Cluster expansion of a lattice gas on the triangular lattice: how to share the energy among clusters

The infinite triangular lattice consists of the integer points (x, y), with metric R² = x² + xy + y². Each site has an occupation n = 0 or 1, and H = Σ V nᵢnⱼ + Σ W nᵢnⱼnₖ + Σ Y nᵢnⱼnₖnₗ − Σ μ nᵢ, counting each pair once, with couplings labelled by symmetry class. W acts on every image of the equilateral triangle (0,0), (1,0), (0,1) (2 per site). Y acts on every image of the rhombus (0,0), (1,0), (0,1), (1,1) (3 per site).

class | R² | example | pairs per site
1 | 1 | (0,0) to (1,0) | 3
2 | 3 | (0,0) to (1,1) | 3
3 | 4 | (0,0) to (2,0) | 3

Bound the ground-state energy per site, E₀, for (V₁, V₂, V₃, W, Y, μ) = (4, 2, 3, 2, 1, 27), (5, 3, 2, 1, −1, 30) and (6, 2, 2, −3, −1, 29).

Lower bounds given as decimals are rounded down. Gaps come from the printed bounds.

With spatial averages θ = ⟨n⟩, P = ⟨nᵢnⱼ⟩, T = ⟨nᵢnⱼnₖ⟩ and U = ⟨nᵢnⱼnₖnₗ⟩, the energy per site is E = 3V₁P₁ + 3V₂P₂ + 3V₃P₃ + 2WT + 3YU − μθ. If a cluster's energy ε averages to E over its symmetry images, then E₀ ≥ min ε. Equal shares divide each coefficient by the number of such terms in the cluster. Optimized shares, from a linear program, move weight between terms that are congruent under the lattice's symmetries. Consistent marginals also allow differences of congruent products that are not in H, which average to zero too. Every bound is checked exactly on all states. The clusters need not be nested, and a site's letter also stands for its value.

sites | cluster | terms in θ, P₁, P₂, P₃, T, U | states up to symmetry
7 | a (1,0), b (2,0), c (0,1), d (1,1), e (2,1), f (0,2), g (1,2) | 7, 12, 6, 3, 6, 6 | 26
8 | a (1,−1), b (0,0), c (1,0), d (2,0), e (−1,1), f (0,1), g (1,1), k (0,2) | 8, 13, 7, 6, 6, 5 | 84
10 | a (1,−1), b (2,−1), c (0,0), d (1,0), e (2,0), f (0,1), g (1,1), k (2,1), l (0,2), m (1,2) | 10, 19, 11, 8, 10, 11 | 312
12 | a (0,−1), b (1,−1), c (2,−1), d (−1,0), e (0,0), f (1,0), g (2,0), k (−1,1), l (0,1), m (1,1), o (−1,2), p (0,2) | 12, 24, 15, 12, 13, 15 | 752

The 7-site cluster can be checked by hand. The table below lists its states up to symmetry, with their sums of the terms in θ, P₁, P₂, P₃, T, U, and their energies.
For (4, 2, 3, 2, 1, 27), equal shares for (θ, P₁, P₂, P₃, T, U) are (−27/7, 1, 1, 3, 2/3, 1/2), which gives ε₁ ≥ −66/7. Adding (2/7)(ab + ac + be + cf + eg + fg) − (2/7)(ad + bd + cd + de + df + dg) − (4/7)(abc + abe + acf + beg + cfg + efg) + (4/7)(ade + adf + bcd + bdg + cdg + def), which averages to 0, gives ε₁′ ≥ −60/7.
For (5, 3, 2, 1, −1, 30), equal shares are (−30/7, 5/4, 3/2, 2, 1/3, −1/2), which gives ε₂ ≥ −775/84. Adding −(65/336)(a + b + c + e + f + g) + (65/56)d + (7/24)(ab + ac + be + cf + eg + fg) − (7/24)(ad + bd + cd + de + df + dg) − (1/12)(abc + abe + acf + beg + cfg + efg) + (1/12)(ade + adf + bcd + bdg + cdg + def), which averages to 0, gives ε₂′ ≥ −143/16.
For (6, 2, 2, −3, −1, 29), equal shares are (−29/7, 3/2, 1, 2, −1, −1/2), which gives ε₃ ≥ −74/7. Adding −(3/77)(a + b + c + e + f + g) + (18/77)d − (10/11)(ab + ac + be + cf + eg + fg) + (10/11)(ad + bd + cd + de + df + dg) + (abc + abe + acf + beg + cfg + efg) − (ade + adf + bcd + bdg + cdg + def), which averages to 0, gives ε₃′ ≥ −105/11.

abcdefg | sums of its terms | 42ε₁ | 42ε₁′ | 84ε₂ | 48ε₂′ | 14ε₃ | 22ε₃′
0000000 | 0, 0, 0, 0, 0, 0 | 0 | 0 | 0 | 0 | 0 | 0
0000001 | 1, 0, 0, 0, 0, 0 | −162 | −162 | −360 | −215 | −58 | −92
0000011 | 2, 1, 0, 0, 0, 0 | −282 | −270 | −615 | −356 | −95 | −171
0000110 | 2, 0, 1, 0, 0, 0 | −282 | −282 | −594 | −358 | −102 | −162
0000111 | 3, 2, 1, 0, 0, 0 | −360 | −360 | −744 | −429 | −118 | −206
0001000 | 1, 0, 0, 0, 0, 0 | −162 | −162 | −360 | −150 | −58 | −86
0001001 | 2, 1, 0, 0, 0, 0 | −282 | −294 | −615 | −319 | −95 | −125
0001011 | 3, 3, 0, 0, 1, 0 | −332 | −344 | −737 | −398 | −125 | −173
0001110 | 3, 2, 1, 0, 0, 0 | −360 | −360 | −744 | −412 | −118 | −164
0001111 | 4, 5, 1, 0, 2, 1 | −319 | −331 | −775 | −429 | −148 | −210
0010100 | 2, 0, 0, 1, 0, 0 | −198 | −198 | −552 | −334 | −88 | −140
0010101 | 3, 1, 1, 1, 0, 0 | −276 | −264 | −681 | −403 | −111 | −197
0010111 | 4, 3, 2, 1, 0, 0 | −312 | −324 | −705 | −406 | −113 | −197
0011100 | 3, 2, 0, 1, 0, 0 | −276 | −300 | −702 | −392 | −104 | −120
0011101 | 4, 4, 1, 1, 1, 0 | −284 | −284 | −698 | −395 | −120 | −168
0011111 | 5, 7, 2, 1, 3, 2 | −180 | −192 | −645 | −364 | −143 | −203
0110001 | 3, 0, 3, 0, 0, 0 | −360 | −360 | −702 | −429 | −132 | −210
0110011 | 4, 2, 3, 1, 0, 0 | −312 | −312 | −684 | −404 | −120 | −210
0110110 | 4, 2, 2, 2, 0, 0 | −228 | −204 | −642 | −376 | −106 | −210
0110111 | 5, 4, 4, 2, 0, 0 | −222 | −246 | −540 | −311 | −94 | −166
0111001 | 4, 3, 3, 0, 0, 0 | −396 | −360 | −747 | −429 | −127 | −203
0111011 | 5, 6, 3, 1, 2, 1 | −229 | −205 | −610 | −350 | −129 | −205
0111110 | 5, 6, 2, 2, 2, 0 | −166 | −142 | −526 | −302 | −108 | −172
0111111 | 6, 9, 4, 2, 4, 3 | 1 | 13 | −389 | −223 | −124 | −196
1110111 | 6, 6, 6, 3, 0, 0 | −90 | −162 | −270 | −150 | −54 | −78
1111111 | 7, 12, 6, 3, 6, 6 | 294 | 294 | −84 | −48 | −112 | −176

For (4, 2, 3, 2, 1, 27), take particles only where x − y ≡ 0, 1 mod 4 (4-site cell). Its moments (θ, P₁, P₂, P₃, T, U) are (1/2, 1/6, 1/3, 1/6, 0, 0), so E₀ ≤ −8. The table gives a lowest state of each cluster under equal shares, and its lower bounds. Gaps, in brackets, are relative to the ordering energy (a uniformly random configuration’s energy minus this one’s), −97/16 + 8 = 31/16. An entry “same” repeats the bound to its left.

sites | lowest state | equal | optimized | marginals
7 | 0111001 | −66/7 (74%) | −96/11 (38%) | −60/7 (29%)
8 | 00111100 | −1641/182 (52%) | −57/7 (7.4%) | −8
10 | 1110000111 | −10.333 (120%) | −8 | same
12 | 101100100111 | −51/5 (114%) | −8 | same

So E₀ = −8. On 7 sites equal shares pick 0111001, which, averaged over the cluster's symmetries, gives ⟨ad⟩ = 1/2 but ⟨ab⟩ = 0, although these are congruent. On 7 sites optimized shares still allow 0000111 (6/11), 0001110 (3/11) and 0111001 (2/11), which give ⟨ade⟩ = 3/22 but ⟨abc⟩ = 1/11.

For (5, 3, 2, 1, −1, 30), take particles only where 2x − y ≡ 0, 1, 2, 5 mod 8 (8-site cell). Its moments are (1/2, 5/24, 1/4, 1/6, 0, 0), so E₀ ≤ −69/8. Gaps, in brackets, are relative to the ordering energy, −119/16 + 69/8 = 19/16.

sites | lowest state | equal | optimized | marginals
7 | 0001111 | −775/84 (51%) | −215/24 (28%) | −143/16 (26%)
8 | 10011001 | −73/7 (152%) | −9 (32%) | −89/10 (23%)
10 | 1110000111 | −11.706 (259%) | −589/68 (3.1%) | −69/8
12 | 101100100111 | −467/40 (257%) | −121/14 (1.5%) | −69/8

So E₀ = −69/8. On 7 sites equal shares pick 0001111, which gives ⟨d⟩ = 1 but ⟨a⟩ = 1/2.

For (6, 2, 2, −3, −1, 29), take vacancies only at (0,0), (0,1), (3,1), (0,2), (1,2), with periods (2,2), (−2,4) (12-site 2√3×2√3 cell). Its moments are (7/12, 1/3, 1/3, 1/4, 1/4, 1/6), so E₀ ≤ −113/12. Gaps, in brackets, are relative to the ordering energy, −127/16 + 113/12 = 71/48.

sites | lowest state | equal | optimized | marginals
7 | 0001111 | −74/7 (78%) | −108/11 (27%) | −105/11 (8.7%)
8 | 10011001 | −151/14 (93%) | −19/2 (5.6%) | −66/7 (0.80%)
10 | 1110000111 | −11.020 (108%) | −66/7 (0.80%) | −113/12
12 | 101100100111 | −163/15 (98%) | −113/12 | same

So E₀ = −113/12.

The linear programs for the two largest clusters took 0.2 s on 10 sites and 0.7 s on 12 sites.